A three-state model of the dipole moment μ_y of chlorocarbene, bounded by hand

Chlorocarbene, HCCl, lies in the yz plane, with z pointing from C to Cl and H on the +y side. It has C–H = 1.12 Å, C–Cl = 1.71 Å and ∠HCCl = 102°. Take the Coulomb Hamiltonian Ĥ of 10 electrons (14 more are frozen) in 8 orbitals: 7a′² 8a′² 9a′² 2a″² 10a′² of Hartree–Fock (RHF) in cc-pVDZ, and the 3 virtual combinations closest to the STO-3G space. A is the dipole moment μ_y, Σqy over all charges q, about the centre of nuclear charge (in D).

Keep only the RHF determinant Φ and the normalized parts 10a′² → 3a″² of ĤΦ and 10a′ → 12a′ of AΦ. In that order, rounding defines a finite model. With rows separated by semicolons, the energy above Φ's, in 0.01 Eh, is
H = [0, 3, 0; 3, 38, −1; 0, −1, 64],
and A = 1.62 + 0.1B, with
B = [0, 0, 21; 0, −10, 0; 21, 0, −40].
Enclose ⟨B⟩ in the lowest eigenvector ψ of H, whose eigenvalue is E₀. Bounds are rounded outwards.

The bounds on s² and 2sΔ, and the second proof's energy U, are rounded up before they are used. Widths and the percentage come from the printed numbers.

Without its first row and column, H has Gershgorin discs that start at 38 − 1 = 37 and 64 − 1 = 63. By interlacing, its second eigenvalue is at least β = 37. The discs of B give −61 ≤ B ≤ 21. A trial vector with mean energy U and variance σ² is within an angle of ψ whose sine s obeys s² ≤ σ²/(σ² + (β − U)²). If B has mean b and variance Δ² in it, splitting ψ along and across it gives b − 2sΔ − s²(b + 61) ≤ ⟨B⟩ ≤ b + 2sΔ + s²(21 − b).

Φ itself has U = b = 0, σ² = 3² = 9 and Δ² = 21² = 441. So s² ≤ 9/(9 + 37²) ≈ 0.00654, 2sΔ ≤ 3.40, and ⟨B⟩ lies in [−3.8, 3.6].

First-order perturbation theory gives (1, −3/38, 0/64), and 20 times that rounds to v = (20, −2, 0). Then v·v = 404, Hv = (−6, −16, 2) and Bv = (0, 20, 420), so U = −88/404 ≈ −0.217822, σ² = 296/404 − U² ≈ 0.68523, b = −40/404 ≈ −0.099 and Δ² = 176800/404 − b² ≈ 437.6. So s² ≤ 0.68523/(0.68523 + 37.218²) ≈ 0.000495, 2sΔ ≤ 0.931, and ⟨B⟩ lies in [−1.1, 0.9].

Correcting each entry but the first by its residual over H_ii − U gives (20, −2 + 16.4/38.2, −2/64.2), and 5 times that rounds to v = (100, −8, 0). Then v·v = 10064, Hv = (−24, −4, 8) and Bv = (0, 80, 2100), so U = −2368/10064 ≈ −0.23529412, σ² = 656/10064 − U² ≈ 0.0098195, b = −640/10064 ≈ −0.064 and Δ² = 4416400/10064 − b² ≈ 438.8. So s² ≤ 0.0098195/(0.0098195 + 37.235²) ≈ 7.09×10⁻⁶, 2sΔ ≤ 0.112, and ⟨B⟩ lies in [−0.18, 0.05].

Correcting each entry but the first by its residual over H_ii − U gives (100, −8 + 5.9/38.2, −8/64.2), and 5 times that rounds to v = (500, −39, −1). Then v·v = 251522, Hv = (−117, 19, −25) and Bv = (−21, 390, 10540), so U = −59216/251522 ≈ −0.23543070, σ² = 14675/251522 − U² ≈ 0.0029172, b = −36250/251522 ≈ −0.144 and Δ² = 111244141/251522 − b² ≈ 442.3. So s² ≤ 0.0029172/(0.0029172 + 37.235²) ≈ 2.11×10⁻⁶, 2sΔ ≤ 0.0611, and ⟨B⟩ lies in [−0.21, −0.08].

A second proof needs no gap. If H + λB − L is positive, its mean in ψ gives λ⟨B⟩ ≥ L − E₀ ≥ L − U, with U = −0.23543 from the last v. Each L is just under the lowest eigenvalue of H + λB, found numerically, at the best of 12 round λ of each sign. For λ = 0.002 and L = −0.23574 that matrix is [0.23574, 3, 0.042; 3, 38.21574, −1; 0.042, −1, 64.15574]. Eliminating from the last row up, exactly but shown rounded, leaves [0.235713, 3.000655; 3.000655, 38.200153], and finally 0.235713 − 3.000655²/38.200153 ≈ 9×10⁻⁶. All pivots are positive, so ⟨B⟩ ≥ (−0.23574 + 0.23543)/0.002 = −0.155.

For λ = −0.002 and L = −0.23529 that matrix is [0.23529, 3, −0.042; 3, 38.25529, −1; −0.042, −1, 64.31529]. Eliminating from the last row up, exactly but shown rounded, leaves [0.235263, 2.999347; 2.999347, 38.239742], and finally 0.235263 − 2.999347²/38.239742 ≈ 8×10⁻⁶. All pivots are positive, so ⟨B⟩ ≤ (−0.23529 + 0.23543)/(−0.002) = −0.07.

The second proof's interval is 1.2 times narrower than the overlap of the first's intervals. Together they put ⟨B⟩ in [−0.155, −0.08], and this model's ⟨A⟩ in [1.6045, 1.612] D. Diagonalization (uncertified) gives E₀ = −0.23548, a second eigenvalue of 38.2 against β = 37, and ⟨B⟩ = −0.112, of whose size the width is 67%. With all ¹A′ states of these orbitals, ⟨A⟩ would be 1.45; the bounds cover neither the truncation nor the rounding.